Closed-form bounds for a C₂₀H₁₄ non-Kekulé diradical with four hexagons in the Hubbard model

The molecule is C₂₀H₁₄, with the SMILES [CH2]c1cc2c3ccccc3cc([CH2])c2c2ccccc12. Its 20 carbons, numbered in that order, have one π orbital each, and the 23 bonds are 1–2–…–13, 14–15–…–20, 2–20, 4–14, 5–10, 12–14 and 15–20. The Hamiltonian is H = −t Σ hᵢⱼ + U Σ nᵢ↑nᵢ↓, where hᵢⱼ = Σσ (c†ᵢσ cⱼσ + h.c.) hops along a bond. Here t = 1 and U = 2.4, so energies are in units of t.

We bracket E₀, the lowest energy of this finite lattice model with 20 π electrons, from the bond graph and its spectrum. Working figures are rounded, while bounds come from interval arithmetic.

Bounds are rounded outwards (lower ones down, upper ones up), and working figures to the nearest. Gaps and percentages come from the printed bounds, and a percentage after “at least” is rounded down.

The graph is bipartite, with the 11 atoms 1, 3, 5, 7, 9, 11, 13, 14, 16, 18 and 20 on one sublattice and nine on the other, so by Lieb's theorem the ground state has spin 1. Its adjacency matrix A has two zero eigenvalues, and the others are ±x, where y = x² solves y⁹ − 23y⁸ + 219y⁷ − 1131y⁶ + 3485y⁵ − 6631y⁴ + 7776y³ − 5411y² + 2026y − 311 = 0. So x = 2.5435, 2.1899, 1.7794, 1.7011, 1.3846, 1.2270, 1, 0.8606 and 0.7154. Dropping the repulsion gives E₀ ≥ −2Σx ≥ −26.803.

At half filling the repulsion equals 1.2Σ(nᵢ − 1)². Give each atom all of its repulsion and half of each hop. Its d neighbours act as one orbital with hopping √d/2, so that star's lowest energy is 0.6 − √(0.36 + d). With two of degree 1, 10 of degree 2 and eight of degree 3, E₀ ≥ −2×0.5662 − 10×0.9363 − 8×1.2331 = −20.3602.

Langer and Mattis's bound splits H − 12 by spin, into two copies of Tσ + 0.6Σsᵢ(nᵢσ − ½), where Tσ is one spin's hopping and sᵢ = 2nᵢ,−σ − 1 = ±1 is conserved. With s the diagonal matrix of those signs, each is at least −½tr√(A² + 0.36 − 0.6(As + sA)). Changing sign on one sublattice reverses only the last term, so by concavity it can be dropped:
E₀ ≥ 12 − tr√(A² + 0.36) ≈ 12 − 2(2.6133 + 2.2706 + 1.8778 + 1.8038 + 1.5090 + 1.3658 + 1.1662 + 1.0491 + 0.9337) − 2×0.6 = −18.3786, and the certified bound is E₀ ≥ −18.379.

Counting closed walks avoids the eigenvalues. From tr A² = 46, Jensen's inequality gives E₀ ≥ 12 − 20√(23/10 + 0.36) ≥ −20.620. The graph has 23 bonds, 34 two-bond paths, 50 three-bond paths, eight three-armed stars and four 6-cycles, so tr A⁴ = 2×23 + 4×34 = 182 and tr A⁶ = 2×23 + 12×34 + 6×50 + 12×8 + 12×4 = 898. The Gauss rule with these moments of y = x² has nodes at the roots of 127y² − 799y + 682, 1.0184 and 5.2729, with weights 13.9754 and 6.0246. It can only overestimate √(y + 0.36), whose fourth derivative is negative, so E₀ ≥ −18.707, which recovers 85% of the 2.241 that Jensen lost.

For upper bounds, let the two spins fill the negative levels of −A with opposite staggered potentials ±Δ. At Δ = 0.5, with ω = √(x² + Δ²), each eigenvalue ±x contributes −x²/ω to the hopping energy and Δ/ω to the total staggered moment.

x | eigenvalues | ω | x²/ω | Δ/ω
2.5435 | 2 | 2.592 | 2.496 | 0.193
2.1899 | 2 | 2.246 | 2.135 | 0.223
1.7794 | 2 | 1.848 | 1.713 | 0.271
1.7011 | 2 | 1.773 | 1.632 | 0.282
1.3846 | 2 | 1.472 | 1.302 | 0.340
1.2270 | 2 | 1.325 | 1.136 | 0.377
1.0000 | 2 | 1.118 | 0.894 | 0.447
0.8606 | 2 | 0.995 | 0.744 | 0.503
0.7154 | 2 | 0.873 | 0.586 | 0.573
0.0000 | 2 | 0.500 | 0.000 | 1.000

The hopping energy is −25.276, and the moment per atom is m = 0.4209. Each atom's double occupancy is (1 − mᵢ²)/4, and uneven moments only lower the total, so this spin-density wave's repulsion is at most 12(1 − m²) ≈ 9.874, and E₀ ≤ −15.402. A self-consistent unrestricted determinant reaches −15.565, with |n↑ − n↓| = 0.76 (13), 0.74 (1), 0.52 (11), 0.48 (3), 0.38 (9), 0.36 (14), 0.35 (6), 0.34 (7, 16, 19), 0.33 (2, 8, 12), 0.31 (17, 18), 0.30 (4), 0.29 (5), 0.27 (20), 0.26 (10) and 0.25 (15) on the atoms in brackets.

A product of singlets puts the six-electron ground state on the hexagons {2, 3, 4, 14, 15, 20} and {5, 6, 7, 8, 9, 10} (at most −4.9928 each) and the two-electron one on 12–13, 16–17 and 18–19 (1.2 − √5.44 = −1.1324 each), and leaves one electron on each of atoms 1 and 11. The other eight bonds average to zero, so E₀ ≤ −13.382.

With the unrestricted determinant, −18.379 ≤ E₀ ≤ −15.565, a gap of 18% of that state's binding energy from separate atoms. A matrix-product state of bond dimension 200 reaches −17.067, so at least 53% of that gap is on the upper side. Redoing the closed-form constructions at other U gives:

U | E₀ ≥ | ≤ spin-density wave | ≤ product of singlets | gap to the best of these
0.5 | −24.664 | −24.331 | −19.847 | 1.4%
1 | −22.741 | −21.878 | −17.886 | 3.9%
2 | −19.487 | −17.128 | −14.527 | 14%
4 | −14.818 | −10.501 | −9.822 | 41%
8 | −9.641 | −5.608 | −5.512 | 72%
16 | −5.440 | −2.856 | −2.859 | 90%